N-representability conditions along a potential curve: starting from 6 electrons in 6 orbitals of triplet para-benzyne with its C6–H10 bond stretched to 1.25 Å

We compare three geometries.
A. Triplet para-benzyne (C₆H₄, SMILES [c]1cc[c]cc1, with its heavy atoms numbered from the left), with its C6–H10 bond stretched from 1.08 to 1.25 Å. Bond lengths in Å: C4–C5, C1–C6 1.37; C5–C6 1.40.
B. Triplet para-benzyne, with its C6–H10 bond stretched from 1.08 to 1.45 Å. Bond lengths in Å: C4–C5, C1–C6 1.37; C5–C6 1.40.
C. Triplet para-benzyne, with its C6–H10 bond stretched from 1.08 to 2.45 Å. Bond lengths in Å: C4–C5, C1–C6 1.37; C5–C6 1.40.

We keep 6 electrons in 6 localized ROHF/6-31G orbitals of the triplet, and freeze the other 34. Filled in the mean field: 1 = σ(C6–H10), 2 = π(C4–C5–C6). Half filled: 3 = sp(C4), 4 = sp(C1). Empty: 5 = π*(C1–C6–C5), 6 = σ*(C6–H10).

H = Σ h_pq E_pq + ½ Σ (pq|rs)(E_pq E_rs − δ_qr E_ps), where E_pq = a_p†a_q + b_p†b_q, and a and b annihilate up and down electrons. Our bounds are for this finite model, defined by these rounded integrals, with h_pq = h_qp, (pq|rs) = (qp|rs) = (rs|pq) and all others zero. Repulsion integrals under 10 were replaced by their mean field. All energies are in millihartree. H leaves out the nuclear repulsion and the frozen electrons' energy, which change with the geometry, so only the gaps can be compared between geometries. Each integral is given at A/B/C.
h11 = −2235/−2081/−1631, h22 = −1881/−1864/−1807, h33 = −1577/−1573/−1559, h44 = −1575/−1562/−1493, h55 = −1633/−1600/−1498, h66 = −1537/−1567/−1510, h13 = 1/−3/−49, h14 = 7/0/−73, h16 = −183/−196/−237, h25 = 95/84/59, h34 = 15/14/23, h36 = −34/−38/1, h46 = −29/−30/−31
(11|11) = 628/571/414, (11|22) = 274/264/229, (11|33) = 168/164/154, (11|44) = 262/256/238, (11|55) = 377/358/297, (11|66) = 604/562/426, (22|22) = 390/391/392, (22|33) = 316/316/315, (22|44) = 221/220/217, (22|55) = 344/344/345, (22|66) = 275/268/249, (33|33) = 596/595/585, (33|44) = 170/170/168, (33|55) = 226/226/226, (33|66) = 169/167/166, (44|44) = 595/592/552, (44|55) = 337/337/329, (44|66) = 263/260/265, (55|55) = 433/434/433, (55|66) = 380/368/336, (66|66) = 626/593/466
(14|14) = 0/0/24, (15|15) = 24/21/13, (16|16) = 160/160/162, (25|25) = 67/67/68, (45|45) = 13/13/12, (46|46) = 0/11/33, (56|56) = 19/19/16
(11|13) = −19/−18/−17, (11|14) = −34/−32/−27, (11|16) = 15/16/16, (11|25) = −72/−65/−47, (11|36) = 17/19/26, (11|46) = 21/24/36, (22|13) = 0/0/17, (22|14) = 0/0/16, (22|16) = 54/58/72, (22|25) = 36/36/36, (22|36) = 0/0/−16, (33|13) = 19/21/34, (33|14) = 0/0/11, (33|16) = 24/25/28, (33|25) = 33/33/32, (33|34) = 0/0/−13, (33|36) = −21/−25/−46, (44|14) = 27/33/58, (44|16) = 36/38/37, (44|25) = −34/−33/−33, (44|34) = 0/0/−13, (44|46) = −36/−43/−80, (55|14) = 0/0/32, (55|16) = 95/100/116, (55|25) = −38/−38/−39, (55|46) = 0/0/−19, (66|13) = −19/−18/−15, (66|14) = −33/−31/−20, (66|16) = 0/0/37, (66|25) = −73/−69/−58, (66|36) = 18/20/26, (66|46) = 25/27/33
(12|15) = −13/−11/0, (12|56) = −10/−10/0, (13|16) = 0/0/20, (14|16) = 13/16/38, (14|46) = 0/0/−23, (15|26) = −10/0/0, (15|56) = 19/18/13, (16|25) = −28/−29/−33, (16|36) = −10/−10/−14, (16|46) = −17/−19/−27, (26|56) = −10/0/0

We want one set of conditions that bounds the energy E of the lowest triplet well at all three geometries. Which are needed where? The variational 2-RDM (two-electron reduced density matrix) lower bound, or bootstrap, is a semidefinite program. Its unknowns are the one- and two-body moments (expectation values), and it minimizes ⟨H⟩ under conditions that the true state meets. The moments that it finds, the minimizer, need not be those of any state. They can be taken real, and averaged over spin rotations and the changes of orbitals' signs that leave H unchanged. For an open shell, averaging over rotations makes the program smaller but the bound weaker. We start with the sum rules ⟨N⟩ = 6, ⟨E_pq N⟩ = 6⟨E_pq⟩ and ⟨S²⟩ = 2, and with ⟨O†O⟩ ≥ 0 for every O that removes two electrons (the P condition), adds two (Q) or moves one (G). At each step we try further conditions, going on to larger ones, up to a limit, if none gains much. We shortlist them by their results, and from that list keep the cheapest that lowers the largest gap at least nine tenths as much as the best.

For orbital 1, say, n1 = E11, m1 = 2 − n1, q1 = n1 − 1, S1 is its spin, and z1, s1 and d1 project on zero, single and double occupation. Numbers are computed in floating point unless they are called proved. Proved bounds are rounded outwards. Unproved energies and gains can be off by 1 in their last digit, as we round them so that they add up. Working uses the printed numbers, an expectation value given without working uses the unrounded moments, and a 0 may be a small number rounded.

The upper bounds come from trial states. Their main configurations are given as the number of electrons in each orbital, with their weights rounded down.
At A, the lowest triplet eigenvector is at −7191.526, with 221100 97.9%, 021102 1.2%, 201120 0.50%, 111111 0.13%, 211110 0.02%, 121002 0.02%.
At B, the lowest triplet eigenvector is at −6956.961, with 221100 97.0%, 021102 2.0%, 201120 0.49%, 111111 0.17%, 121002 0.05%, 021201 0.04%.
At C, the lowest triplet eigenvector is at −6291.942, with 221100 82.4%, 021102 9.9%, 121101 4.8%, 021201 0.90%, 121200 0.47%, 201120 0.41%.

Step 1. P, Q and G leave gaps of 2.445, 2.374 and 8.207.

We look at A. We show a few of the moments, rounded, in units of 10⁻⁴. We mostly pick ones that differ a lot from the trial state's, or that a test below depends on.
moment | meaning | trial state | minimizer
d5 | π*(C1–C6–C5) doubly occupied | 54 | 87
m2q3 | holes in π(C4–C5–C6) times excess electrons in sp(C4) | 0 | 91
S2·S4 | spin correlation of π(C4–C5–C6) and sp(C1) | 0 | 28
S4·S5 | spin correlation of sp(C1) and π*(C1–C6–C5) | 0 | 27
S4·S6 | spin correlation of sp(C1) and σ*(C6–H10) | 0 | −83
E52² | a pair from π(C4–C5–C6) to π*(C1–C6–C5) | −1430 | −1764
E51E62 | electrons from σ(C6–H10) to π*(C1–C6–C5) and from π(C4–C5–C6) to σ*(C6–H10) | 104 | 286
Against the trial state, the minimizer changes the terms of H that move no electrons by +3.29. Among the others, it saves most on moving a pair from π(C4–C5–C6) to π*(C1–C6–C5) (−2.23), then two electrons from σ(C6–H10) and π(C4–C5–C6) to π*(C1–C6–C5) and σ*(C6–H10) (−0.90).

To find the numbered tests, we scan thousands of simple inequalities at the minimizer, and pick a few that it breaks, favouring short ones with a large estimated gain. For contrast, we sometimes add one that it meets.

(1) An odd number of electrons in π(C4–C5–C6) leaves a net spin. With Y = m2 − 2 q3 − 1 and T = S2 + 2 S5, Y + 2Tz is odd, so its square is at least 1, and averaging over rotations gives 3Y² + 4T² ≥ 3.
⟨Y²⟩ = ⟨5 − m2 + 4 q3 + 2 z2 − 4 s3 − 4 m2q3⟩ = 50000 − 182 + 4(−1) + 2(82) − 4(9973) − 4(91) = 9722
⟨T²⟩ = ⟨¾ s2 + 3 s5 + 4 S2·S5⟩ = ¾(17) + 3(9) + 4(−8) = 7.75
⟨3Y² + 4T² − 3⟩ = 3(9722) + 4(7.75) − 30000 = −803, which is impossible. The trial state gives 90.

We look at B.
moment | meaning | trial state | minimizer
z1 | σ(C6–H10) empty | 217 | 235
S1·S4 | spin correlation of σ(C6–H10) and sp(C1) | 0 | −146
S4·S6 | spin correlation of sp(C1) and σ*(C6–H10) | 0 | 82
E52² | a pair from π(C4–C5–C6) to π*(C1–C6–C5) | −1417 | −1702
E51E62 | electrons from σ(C6–H10) to π*(C1–C6–C5) and from π(C4–C5–C6) to σ*(C6–H10) | −308 | −92
Against the trial state, the minimizer changes the terms of H that move no electrons by +3.67. Among the others, it saves most on moving a pair from π(C4–C5–C6) to π*(C1–C6–C5) (−1.91), then two electrons from σ(C6–H10) and π(C4–C5–C6) to π*(C1–C6–C5) and σ*(C6–H10) (−0.89), then a pair from σ(C6–H10) to π*(C1–C6–C5) (−0.80).

(2) The spin of σ(C6–H10) can't pair fully with π(C4–C5–C6) and sp(C1) at once. They have spin j ≤ 1, and its product with a spin ½ is at least −(j + 1)/2. So S1·(S2 + S4) ≥ −s1.
⟨s1 + S1·S2 + S1·S4⟩ = 21 + (−10) + (−146) = −135, which is impossible. The trial state gives 23.9. Mixing in 135/158.9 ≈ 85% of the trial state would repair it, so alone it can close at most that much of the gap.

We look at C.
moment | meaning | trial state | minimizer
m1 | holes in σ(C6–H10) | 2829 | 3189
S3·S6 | spin correlation of sp(C4) and σ*(C6–H10) | 120 | 22
S4·S5 | spin correlation of sp(C1) and π*(C1–C6–C5) | 0 | 36
E64 | an electron from sp(C1) to σ*(C6–H10) | 788 | 968
E43² | a pair from sp(C4) to sp(C1) | 0 | 77
Against the trial state, the minimizer changes the terms of H that move no electrons by +16.53. Among the others, it saves most on moving an electron from sp(C1) to σ*(C6–H10) (−6.22), then a pair from σ(C6–H10) to σ*(C6–H10) (−5.08), then an electron from σ(C6–H10) to sp(C1) (−4.58).

(3) An orbital that is empty or doubly occupied acts as a spin ½ (Anderson's pseudospin), which adding a pair flips. W = ¼[(n3 − 1)(n4 − 1) + (E34² + E43²)] is a product of the pseudospins of sp(C4) and sp(C1). It is ¼ or −¾ if neither is singly occupied, and otherwise 0. So W ≤ ¼(1 − s3).
⟨¼(1 − s3) − W⟩ = ⟨¼ − ¼ s3 − ¼ q3q4 − ½ E43²⟩ = 2500 − ¼(9914) − ¼(76) − ½(77) = −36, which is impossible. The trial state gives 11.9. So alone it can close at most 36/47.9 ≈ 75% of the gap.

(4) The spin of sp(C1) can couple to π*(C1–C6–C5) only while that holds one electron, and S4·S5 is −¾ in a singlet and ¼ in a triplet. So S4·S5 ≤ ¼ s5.
⟨¼ s5 − S4·S5⟩ = ¼(36) − 36 = −27, which is impossible. The trial state gives 4.8. So alone it can close at most 27/31.8 ≈ 85% of the gap.

(5) Let T = S4 + S5 + S6, the spin of sp(C1), π*(C1–C6–C5) and σ*(C6–H10), and X = s4 − s5 − s6. If just 4 is singly occupied, X = 1 and a spin is left over, so T² ≥ ¾. Otherwise X ≤ 0. So T² ≥ ¾X.
⟨T² − ¾X⟩ = ⟨(3/2) s5 + (3/2) s6 + 2 S4·S5 + 2 S4·S6 + 2 S5·S6⟩ = (3/2)(36) + (3/2)(507) + 2(36) + 2(−363) + 2(15) = 190.5, so it holds. The trial state gives 445.

Erdahl's T1 condition is ⟨O†O + OO†⟩ ≥ 0 for any sum O of products of three annihilators. The three-body terms cancel. T2 is like T1, but for products of a creator followed by two annihilators. T2′ extends T2 by letting each of its two squares add its own single annihilators, on any of the same orbitals, to O. Braces limit O to some orbitals. Three sets in braces give the orbitals for each of O's three factors. Doublet or quartet limits O to that spin. We can ask that a few orbitals have a positive reduced density matrix, with only the electron numbers and spins that the other orbitals can complete. Its higher moments are new unknowns, shared with any other condition on those orbitals.
A condition's cost is its number of Lagrange multipliers: one for an equation or inequality, and r(r + 1)/2 for each spin block with r rows, which makes 2034 for P, Q and G. Its gain is the rise in the bound when we add it and solve again.
To search for good orbitals for a type of condition, we estimate the gains of many choices at one geometry, solve with up to three of the most promising, and list the best at that geometry. Other candidates may just take the orbitals of a numbered test. In all we solve with 24 conditions, and list 14.
condition | cost | gain at A | gain at B | gain at C | largest gap
(1) alone | 1 | 0.479 | 0.284 | 0.000 | 8.207
(2) alone | 1 | 0.001 | 0.078 | 0.000 | 8.207
(3) alone | 1 | 0.000 | 0.000 | 0.215 | 7.992
(4) alone | 1 | 0.080 | 0.047 | 0.100 | 8.107
density matrix of {3,4} | 15 | 0.000 | 0.000 | 0.356 | 7.851
(4) for every choice of orbitals | 30 | 0.213 | 0.163 | 0.296 | 7.911
(3) for every choice of orbitals | 30 | 0.181 | 0.069 | 0.215 | 7.992
T2 on {1,4}†{3}{1,3,6} | 65 | 0.009 | 0.018 | 1.801 | 6.406
T2′ on {3,4} | 81 | 0.000 | 0.000 | 0.242 | 7.965
density matrix of {2,3,5} | 103 | 0.734 | 0.689 | 0.228 | 7.979
density matrix of {1,2,4} | 103 | 0.280 | 0.266 | 0.057 | 8.150
quartet T1 | 210 | 0.193 | 0.123 | 1.062 | 7.145
T2′ on {1,2,5}†{5}{1,6} | 231 | 0.540 | 0.309 | 0.077 | 8.130
T2 on {1,4,5,6}†{5}{1,2,5} | 246 | 0.565 | 0.396 | 0.500 | 7.707
We keep T2 on {1,4}†{3}{1,3,6}, and the gaps become 2.436, 2.356 and 6.406.

Step 2. The largest gap is at C.
moment | meaning | trial state | minimizer
d5 | π*(C1–C6–C5) doubly occupied | 50 | 88
d6 | σ*(C6–H10) doubly occupied | 1035 | 1243
m2n5 | holes in π(C4–C5–C6) times electrons in π*(C1–C6–C5) | 219 | 388
S1·S4 | spin correlation of σ(C6–H10) and sp(C1) | −193 | −24
E61² | a pair from σ(C6–H10) to σ*(C6–H10) | −5741 | −6078

(6) An odd number of electrons in π(C4–C5–C6), sp(C4) and π*(C1–C6–C5) leaves a net spin. With Y = m2 − q3 − n5 and T = S2 − S3 + S5, Y + 2Tz is odd, so 3Y² + 4T² ≥ 3.
⟨Y²⟩ = ⟨1 + m2 + n5 + 2 z2 − s3 + 2 d5 − 2 m2q3 − 2 m2n5 + 2 q3n5⟩ = 10000 + 226 + 215 + 2(81) − 9916 + 2(88) − 2(101) − 2(388) + 2(94) = 73
⟨T²⟩ = ⟨¾ s2 + ¾ s3 + ¾ s5 − 2 S2·S3 + 2 S2·S5 − 2 S3·S5⟩ = ¾(63) + ¾(9916) + ¾(39) − 2(28) + 2(−31) − 2(29) = 7337.5
⟨3Y² + 4T² − 3⟩ = 3(73) + 4(7337.5) − 30000 = −431, which is impossible. The trial state gives 8.5.

(7) W = S2·S5 − S4·S5 vanishes unless π*(C1–C6–C5) has an unpaired electron. If only orbital 2 has one too, W ≥ −¾, and if only 4 has, W ≥ −¼. If both have, W is 0 in the quartet and ±½√3 in the doublets. So, rounding down, W ≥ −⅞ s5.
⟨⅞ s5 + S2·S5 − S4·S5⟩ = ⅞(39) + (−31) − 34 ≈ −31, which is impossible. The trial state gives 2.3.

We solve with 19 conditions, and list 10.
condition | cost | gain at A | gain at B | gain at C | largest gap
(6) alone | 1 | 0.018 | 0.015 | 0.107 | 6.299
(6) for every choice of orbitals | 60 | 0.218 | 0.197 | 0.414 | 5.992
T2′ on {3,5} | 81 | 0.369 | 0.220 | 0.028 | 6.378
T2′ on {3,6} | 81 | 0.023 | 0.031 | 0.121 | 6.285
density matrix of {2,3,5} | 103 | 0.755 | 0.752 | 0.283 | 6.123
density matrix of {2,4,5} | 103 | 0.377 | 0.325 | 0.324 | 6.082
(7) for every choice of orbitals | 120 | 0.205 | 0.236 | 0.298 | 6.108
T2 on {3,4}†{1,4,6}{1,4,6} | 192 | 0.089 | 0.160 | 1.986 | 4.420
quartet T1 | 210 | 0.193 | 0.124 | 0.120 | 6.286
T2′ on {1,6}†{1,4}{4,6} | 231 | 0.156 | 0.291 | 1.432 | 4.974
We keep T2 on {3,4}†{1,4,6}{1,4,6}, and the gaps become 2.347, 2.196 and 4.420.

Step 3. The largest gap is at C.
moment | meaning | trial state | minimizer
m2 | holes in π(C4–C5–C6) | 120 | 231
m2n5 | holes in π(C4–C5–C6) times electrons in π*(C1–C6–C5) | 219 | 388
S2·S4 | spin correlation of π(C4–C5–C6) and sp(C1) | 0 | 46
S3·S5 | spin correlation of sp(C4) and π*(C1–C6–C5) | 0 | 33
E64 | an electron from sp(C1) to σ*(C6–H10) | 788 | 966

(8) An odd number of electrons in π(C4–C5–C6), sp(C1) and π*(C1–C6–C5) leaves a net spin. With Y = m2 + q4 − n5 and T = S2 − S4 + S5, Y + 2Tz is odd, so 3Y² + 4T² ≥ 3.
⟨Y²⟩ = ⟨1 + m2 + n5 + 2 z2 − s4 + 2 d5 + 2 m2q4 − 2 m2n5 − 2 q4n5⟩ = 10000 + 231 + 215 + 2(80) − 9745 + 2(87) + 2(−34) − 2(388) − 2(−33) = 257
⟨T²⟩ = ⟨¾ s2 + ¾ s4 + ¾ s5 − 2 S2·S4 + 2 S2·S5 − 2 S4·S5⟩ = ¾(70) + ¾(9745) + ¾(41) − 2(46) + 2(−31) − 2(43) = 7152
⟨3Y² + 4T² − 3⟩ = 3(257) + 4(7152) − 30000 = −621, which is impossible. The trial state gives 10.6.

(9) The spin of sp(C4) can couple to π*(C1–C6–C5) only while that holds one electron. So S3·S5 ≤ ¼ s5.
⟨¼ s5 − S3·S5⟩ = ¼(41) − 33 = −22.75, which is impossible. The trial state gives 4.9.

We solve with 21 conditions, and list 10.
condition | cost | gain at A | gain at B | gain at C | largest gap
density matrix of {3,5} | 15 | 0.316 | 0.219 | 0.054 | 4.366
(9) for every choice of orbitals | 30 | 0.206 | 0.102 | 0.334 | 4.086
T2 on {1,3,4,6}†{2}{5} | 46 | 0.261 | 0.270 | 0.687 | 3.733
quartet T1 on {1,2,3,4,6} | 55 | 0.014 | 0.032 | 0.017 | 4.403
(8) for every choice of orbitals | 60 | 0.143 | 0.130 | 0.267 | 4.153
T2′ on {4,5} | 81 | 0.066 | 0.052 | 0.092 | 4.328
density matrix of {2,4,5} | 103 | 0.360 | 0.354 | 0.318 | 4.102
density matrix of {1,4,6} | 103 | 0.192 | 0.343 | 1.280 | 3.140
T2 on {1,2,5,6}†{5}{1,6} | 172 | 0.586 | 0.315 | 0.064 | 4.356
T1 on {1,4,5,6} | 220 | 0.857 | 0.814 | 1.065 | 3.355
We keep the density matrix of {1,4,6}, and the gaps become 2.155, 1.853 and 3.140.

Step 4. The largest gap is at C.
moment | meaning | trial state | minimizer
d5 | π*(C1–C6–C5) doubly occupied | 50 | 87
m2 | holes in π(C4–C5–C6) | 120 | 222
S3·S6 | spin correlation of sp(C4) and σ*(C6–H10) | 120 | 49
S4·S5 | spin correlation of sp(C1) and π*(C1–C6–C5) | 0 | 36
E52² | a pair from π(C4–C5–C6) to π*(C1–C6–C5) | −1401 | −1753

(10) This tests the spins and occupations of π(C4–C5–C6), sp(C1) and π*(C1–C6–C5) with the T2′ operators u = E54a5, v = a2E24 and w = n5a4, writing (u,v) for ⟨u†v + vu†⟩.
(u,u) = ⟨n5 − d5 − 2 S4·S5⟩ = 211 − 87 − 2(36) = 52
(v,v) = ⟨m2 − z2 − 2 S2·S4⟩ = 222 − 80 − 2(38) = 66
(w,w) = ⟨n5 + 2 d5⟩ = 211 + 2(87) = 385
(u,v) = ⟨−¼ m2n5 + S2·S5⟩ = −¼(381) + (−30) ≈ −125
(u,w) = ⟨−½ n5 − d5⟩ = −½(211) − 87 = −192.5
(v,w) = ⟨½ m2n5⟩ = ½(381) = 190.5
For O = 5u + 3v + w, (O,O) = 25(52) + 9(66) + 385 + 30(−125) + 10(−192.5) + 6(190.5) = −2253, which is impossible. The trial state gives 59.

(11) W = 2 S2·S5 − S4·S5 vanishes unless π*(C1–C6–C5) has an unpaired electron. If only orbital 2 has one too, W ≥ −3/2, and if only 4 has, W ≥ −¼. If both have, W is ¼ in the quartet and −¼ ± ½√7 in the doublets. So, rounding down, W ≥ −(13/8) s5.
⟨(13/8) s5 + 2 S2·S5 − S4·S5⟩ = (13/8)(37) + 2(−30) − 36 ≈ −36, which is impossible. The trial state gives 2.3.

We solve with 42 conditions, and list 12. From a long list like this one we also drop some at random, but never the best of all at that geometry.
condition | cost | gain at A | gain at B | gain at C | largest gap
(11) alone | 1 | 0.080 | 0.100 | 0.106 | 3.034
(10) with any coefficients | 6 | 0.084 | 0.099 | 0.172 | 2.968
T2 on {1,3,4,5}†{2}{5} | 46 | 0.164 | 0.216 | 0.365 | 2.775
T2′ on {4,5}†{2}{5} | 58 | 0.084 | 0.138 | 0.151 | 2.989
density matrix of {2,3,5} | 103 | 0.641 | 0.681 | 0.177 | 2.963
(11) for every choice of orbitals | 120 | 0.098 | 0.174 | 0.135 | 3.005
(10) for every choice of orbitals | 120 | 0.135 | 0.160 | 0.419 | 2.721
T1 on {1,2,5,6} | 220 | 0.881 | 0.491 | 0.185 | 2.955
T1 on {2,4}{3,5}{1,3,4,6} | 484 | 0.885 | 0.781 | 0.875 | 2.265
T1 on {1,2,3,5,6} | 875 | 1.463 | 1.074 | 0.823 | 2.317
all of T1 | 2695 | 1.975 | 1.635 | 2.059 | 1.081
T2 on {1,2,4,5,6}†{1,3}{3,4,5,6} | 3480 | 0.891 | 0.574 | 0.670 | 2.470
We keep all of T1, and the gaps become 0.180, 0.218 and 1.081.

Step 5. The largest gap is at C.
moment | meaning | trial state | minimizer
m2 | holes in π(C4–C5–C6) | 120 | 154
n5 | electrons in π*(C1–C6–C5) | 121 | 153
S1·S3 | spin correlation of σ(C6–H10) and sp(C4) | 131 | 150
E52² | a pair from π(C4–C5–C6) to π*(C1–C6–C5) | −1401 | −1542
E61E52 | electrons from σ(C6–H10) to σ*(C6–H10) and from π(C4–C5–C6) to π*(C1–C6–C5) | 765 | 867

We solve with 6 conditions, and list 4.
condition | cost | gain at A | gain at B | gain at C | largest gap
quartet T1 | 210 | 0.000 | 0.000 | 0.000 | 1.081
T2′ on {1,4,6}†{3,4}{1,3,4,6} | 1110 | 0.001 | 0.010 | 0.143 | 0.938
T2 on {1,3,4,6}†{1,3}{3,4,6} | 1200 | 0.001 | 0.006 | 0.083 | 0.998
T2 on {1,3,4,5,6} | 9150 | 0.024 | 0.015 | 0.221 | 0.860
We keep T2 on {1,3,4,5,6}, and the gaps become 0.156, 0.203 and 0.860.

The non-parallelity error, the largest gap less the smallest, has gone from 5.833 to 0.704. For comparison, P, Q and G would leave 0.186, 0.239 and 1.093 with all of T1 at a cost of 2695, or 0.017, 0.037 and 0.343 with all of T2′ at a cost of 30201.

For the member of the multiplet with Sz = S, which S₊ annihilates, instead of the average over rotations, P, Q and G alone would cost 5772 and leave an energy gap of 1.115 at A, 0.762 at B and 1.358 at C.

For the conditions that we kept, the Lagrange multipliers write H as a constant plus terms with nonnegative expectation values (a sum-of-squares certificate, too long to print). Rounding them and the trial states, checking in exact arithmetic and rounding the result outwards proves −7191.683 ≤ E(A) ≤ −7191.526, −6957.164 ≤ E(B) ≤ −6956.960 and −6292.803 ≤ E(C) ≤ −6291.942.
Evaluating the certificate in the trial state shows where the remaining gap at C is, rounded so as to add up: 0.153 in P, 0.043 in Q, 0.372 in G, 0.028 in the density matrix of {1,4,6}, 0.122 in all of T1 and 0.142 in T2 on {1,3,4,5,6}. The other conditions have under 0.001 each.